The scattering parameter of the finite-range potential (1 − 3r)² in the d wave, bounded by its Born series

In the continuum in three dimensions, H = −∇² + g v(r) (ħ = 1, mass ½), with v(r) = (1 − 3r)² for r < 1 and v = 0 beyond. At zero energy and ℓ = 2 the radial function R approaches r² − a/r³. How tightly do N Born terms confine a at g = −7.4 and g = 60, and what changes with ℓ = 3?

Bounds are rounded outwards (lower ones down, upper ones up), as is the limit on the eigenvalues x, but coefficients in formulas go to the nearest. Percentages, except shares of μ, come from the printed numbers.

Expand R/r² = Σ(−g)ⁿfₙ from the free solution f₀ = 1. Later orders are bounded and solve −fₙ₊₁″ − 6fₙ₊₁′/r = v fₙ with fₙ₊₁′(1) = −5fₙ₊₁(1). Then a = m₀g − m₁g² + m₂g³ − …, with mₙ = fₙ₊₁(1).

v f₀ = 1 − 6r + 9r²
f₁ = 3/20 − r²/14 + r³/4 − r⁴/4
m₀ = 11/140 ≈ 0.07857143
v f₁ = 3/20 − 9r/10 + 179r²/140 + 19r³/28 − 67r⁴/28 + 15r⁵/4 − 9r⁶/4
f₂ = 289/16800 − 3r²/280 + 3r³/80 − 179r⁴/5040 − 19r⁵/1400 + 67r⁶/1848 − 5r⁷/112 + 9r⁸/416
m₁ = 14681/1801800 ≈ 0.008147963
m₂ = 225787/259896000, m₃ ≈ 0.00009301378, m₄ ≈ 9.965323×10⁻⁶, m₅ ≈ 1.067790×10⁻⁶, m₆ ≈ 1.144166×10⁻⁷

These are moments of a positive measure μ on the eigenvalues x of the Birman–Schwinger kernel K = √v (−∇²)⁻¹ √v, and a = ∫ g dμ/(1 + gx). Here Tr K = 3/20 = 0.15 and Tr K² = 1/84 ≈ 0.011905, which exceeds each x², so 0 < x < 1/9.1. For g > −9.1, Jensen's inequality for dμ shows that (11g/140)/(1 + 14681g/141570) is below a for repulsion and above it for attraction. For x dμ it gives a ≤ 11g/140 − (14681g²/1801800)/(1 + 0.106623g). For (1 − 9.1x)dμ, whose mean is (m₁ − 9.1m₂)/(m₀ − 9.1m₁) ≈ 0.0547475, it gives a ≥ 0.00881823g/(1 + 0.0547475g) + 0.0697532g/(1 + 10g/91). With m₀m₂ − m₁² ≈ 1.8703×10⁻⁶, m₀m₃ − m₁m₂ ≈ 2.2961×10⁻⁷ and m₁m₃ − m₂² ≈ 3.1306×10⁻⁹, the two-point Gauss rule sharpens the first formula to (11g/140 + 0.00149775g²)/(1 + 0.122764g + 0.00167382g²). Decimals are shown rounded, while these formulas, the Born sums and the bounds use unrounded ones. The tables use such rules for N moments, fixing nodes at the ends of the range as needed (Radau, Lobatto), and gaps are relative to a as found by direct integration.

At g = −7.4 the sector has no bound state, since 7.4 < 9.1:
N | Born sum | lower | upper | gap
1 | −0.5814 | −3.12 | −0.58 | 93%
2 | −1.028 | −2.97 | −2.49 | 18%
3 | −1.380 | −2.88 | −2.696 | 6.7%
4 | −1.659 | −2.789 | −2.72593 | 2.3%
5 | −1.880 | −2.7286 | −2.726445 | 0.079%
6 | −2.055 | −2.726564 | −2.72646841 | 0.0035%
Direct integration (uncertified) gives −2.72646866, so the four-term sum misses by 39% and the Gauss rule by 0.020%.

At g = 60 the series diverges, its radius being below m₀/m₁ ≈ 9.643:
N | Born sum | lower | upper | gap
1 | 4.714 | 0.620 | 4.72 | 582%
2 | −24.62 | 0.652 | 0.852 | 28%
3 | 163.0 | 0.674 | 0.750 | 11%
4 | −1042 | 0.7022 | 0.736 | 4.8%
5 | 6707 | 0.7026 | 0.70492 | 0.33%
6 | −43110 | 0.704257 | 0.70481 | 0.079%
7 | 277200 | 0.704262 | 0.7042940 | 0.0045%
Direct integration (uncertified) gives 0.7042890, so the upper bound has 94% of the slack at N = 4. The hard sphere's a ≤ 1 beats the upper bound up to N = 1.

With ℓ = 3, R approaches r³ − a/r⁴, R/r³ = Σ(−g)ⁿfₙ, f₀ = 1 and −fₙ₊₁″ − 8fₙ₊₁′/r = v fₙ with fₙ₊₁′(1) = −7fₙ₊₁(1):
v f₀ = 1 − 6r + 9r²
f₁ = 3/28 − r²/18 + r³/5 − 9r⁴/44
m₀ = 163/3465 ≈ 0.04704185
v f₁ = 3/28 − 9r/14 + 229r²/252 + 8r³/15 − 419r⁴/220 + 333r⁵/110 − 81r⁶/44
f₂ = 32191/3880800 − r²/168 + 3r³/140 − 229r⁴/11088 − 2r⁵/225 + 419r⁶/17160 − 333r⁷/10780 + 27r⁸/1760
m₁ = 31/10010 ≈ 0.003096903
m₂ ≈ 0.0002126375, m₃ ≈ 0.00001471512
Now Tr K = 3/28 ≈ 0.10714 and Tr K² = 2479/485100 ≈ 0.0051103, so 0 < x < 1/13.9. For g > −13.9, 0.00785531g/(1 + 0.0353554g) + 0.0391865g/(1 + 10g/139) ≤ a ≤ 163g/3465 − (31g²/10010)/(1 + 0.0686613g). At g = −7.4 that is −0.6989 ≤ a ≤ −0.6928, around the integrated −0.694477, a gap of 0.88% instead of 6.7%. The Gauss rule (163g/3465 + 0.000751394g²)/(1 + 0.0818058g + 0.000865339g²) gives a ≤ −0.694451. Numerically, the largest x is 1/14.42 instead of 1/9.332, and its share of μ 94% instead of 96%.